Josephson array at offset charge 1/2 on the rectangular lattice: moment bootstrap

On the infinite rectangular lattice, each site has a phase θ and an integer charge n = −i∂/∂θ. A site has 2 horizontal bonds and 2 vertical bonds. With ν = n − 1/2 and θ_ij = θ_i − θ_j,
H = ½ Σ ν_i² + 0.2 Σ_⟨ij⟩ ν_i ν_j − 0.2 Σ_horizontal cos θ_ij − 0.6 Σ_vertical cos θ_ij.
Bound the ground-state energy per site, e.

Bounds and proved ranges are rounded outwards (lower ends down, upper ends up). Gaps come from the rounded bounds.

A first lower bound is an uncertainty relation. Let C + iS = 0.2 Σ_horizontal exp i(θ − θ_j) + 0.6 Σ_vertical exp i(θ − θ_j) around a site, so that C² + S² ≤ 2.56. For A = ν − i(1.2)S, A†A ≥ 0 reads ν² ≥ 1.2C − 1.44S². Using 2ν_i ν_j ≥ −ν_i² − ν_j², a site's energy is at least 0.1ν² − ½C ≥ 0.144C² − 0.38C − 0.36864, so e ≥ −0.620. Using instead ν² ≥ 1/4 and C ≤ 1.6 gives −0.775.

Trial states give the upper bounds −0.235 from a mean-field product with ⟨n⟩ = 0.50 and |⟨exp iθ⟩| = 0.78; −0.270 from a product of clusters of 4 sites.

The bootstrap works with the moments of a large periodic lattice's ground state, which stays a ground state when averaged over the space group, complex conjugation, the global phase and (θ, ν) → (−θ, −ν). Let 1 be a neighbour of site 0 across a horizontal bond and 2 be a neighbour across a vertical bond, and average over the choices. Products are Weyl-ordered. Then
e = ½⟨ν²⟩ + 0.2⟨ν₀ν₁⟩ + 0.2⟨ν₀ν₂⟩ − 0.2⟨cos(θ₀ − θ₁)⟩ − 0.6⟨cos(θ₀ − θ₂)⟩.
Minimizing this under constraints that the ground state obeys gives a lower bound. For any operators O, the matrix ⟨O†O′⟩ is positive (positivity), and ⟨[H, O]⟩ = 0 (stationarity). As no O can lower the energy, the matrix G(O, O′) = ½⟨O†[H, O′] + O′†[H, O]⟩ is positive too (stability). For example,
G(ν, ν) = 0.2⟨cos(θ₀ − θ₁)⟩ + 0.6⟨cos(θ₀ − θ₂)⟩
G(exp(iθ), exp(iθ)) = 1/2

The first rung is positivity for the operators 1, ν₀, and ν_j and exp ±iθ_0j for the 4 neighbours j of site 0. Later rungs add stationarity and stability, which grow with the moments in use, and these groups of operators (not counting any that the first rung has):
phases (25 operators): exp iθ within three steps
far (32 operators): ν and exp iθ_ij on bonds with an end within one step
two-step (28 operators): exp iθ_ik for two-step paths ijk that contain site 0
doubles (44 operators): exp 2iθ_ij on bonds at site 0, and exp ±i(θ_ji + θ_jk) for paths ijk that contain site 0
kicks (26 operators): exp iθ_i times 1, ν_i, ν_j or exp iθ_ij on the same bonds
currents (16 operators): ν_i exp ±iθ_ij there
integers: ⟨O†N(N − 1)O′⟩ is positive for phase factors O, as N = n₀ or n₀ + n_j is a whole number
Each dual certificate is checked in interval arithmetic. Its residual is controlled by a priori bounds from ⟨ν²⟩ ≤ 11, which holds because e is at most the energy of n = 0.

Each row keeps the earlier constraints. Where there was a choice, the first column shows the gap that each candidate would leave, and the best was taken. Gaps to −0.270 are relative to the best trial state's gain over the state n = 0, which is 0.225 + 0.270 = 0.495.
gap if added | added | moments | largest matrix | e ≥ | gap | seconds (other candidates excluded)
– | first rung | 16 | 14 | −0.410 | 28% | 0.01
phases 28%, far 24%, two-step 23%, doubles 19%, kicks 19%, currents 20%, integers 28%, stationarity 28%, stability 28% | kicks | 51 | 26 | −0.364 | 19% | 0.02
phases 16%, far 15%, two-step 18%, doubles 19%, currents 19%, integers 19%, stationarity 19%, stability 18% | far | 97 | 46 | −0.346 | 15% | 0.04
phases 15%, two-step 15%, doubles 15%, currents 14%, integers 15%, stationarity 15%, stability 15% | currents | 123 | 62 | −0.339 | 14% | 0.06
phases 14%, two-step 14%, doubles 12%, integers 14%, stationarity 14%, stability 14% | doubles | 314 | 106 | −0.331 | 12% | 0.3
phases 12%, two-step 12%, integers 12%, stationarity 12%, stability 12% | two-step | 468 | 134 | −0.328 | 12% | 0.5
phases 12%, integers 12%, stationarity 12%, stability 12% | stationarity | 468 | 134 | −0.328 | 12% | 0.5
phases 12%, integers 12%, stability 11% | stability | 1233 | 134 | −0.326 | 11% | 3
phases 11%, integers 11% | phases | 1537 | 134 | −0.326 | 11% | 4
– | integers | 1611 | 134 | −0.326 | 11% | 5
The last rung has 95 stationarity equations. Its gap is 13% without far, 13% without doubles, 12% without currents, 12% without stationarity, 12% without stability, 12% without two-step and still 11% without any one of phases, kicks or integers.

Some optimal moments of the first and last rungs follow. They are uncertified, and quantities at an optimum use their unrounded values. Extremizing a moment on the last rung, with the energy held below the best trial state's, proves a range for it. A dash marks a first-rung moment that isn't in e, or a range that wasn't calculated.
moment | first rung | last rung | proved range
⟨ν²⟩ | 0.37 | 0.55 | 0.40 to 1.11
⟨cos(θ₀ − θ₁)⟩ | 0.66 | 0.64 | 0.24 to 0.72
⟨cos(θ₀ − θ₂)⟩ | 0.70 | 0.69 | 0.52 to 0.75
⟨ν₀ν₁⟩ | −0.076 | −0.111 | –
⟨cos(2θ₀ − 2θ₁)⟩ | – | 0.147 | –
In all, −0.326 ≤ e ≤ −0.270. Fitted to the last rung's moments, the operator A ≈ ν₀ − 0.34i Σ_horizontal sin θ_0j − 0.58i Σ_vertical sin θ_0j + 0.079i Σ_horizontal sin 2θ_0j + 0.12i Σ_vertical sin 2θ_0j has ⟨A†A⟩ = 0.0043 before rounding, against 0.55 for its first term alone, so its square is a nearly tight constraint.

With kicks, far, currents, doubles and two-step added, at other Josephson couplings:
factor | e ≥ | trial state's e | ⟨ν²⟩
1/4 | −0.021 | 0.014 | −0.01 to 0.48
1/2 | −0.096 | −0.042 | 0.02 to 0.89
2 | −0.899 | −0.824 | 0.43 to 1.74
4 | −2.19 | −2.07 | 0.70 to 2.53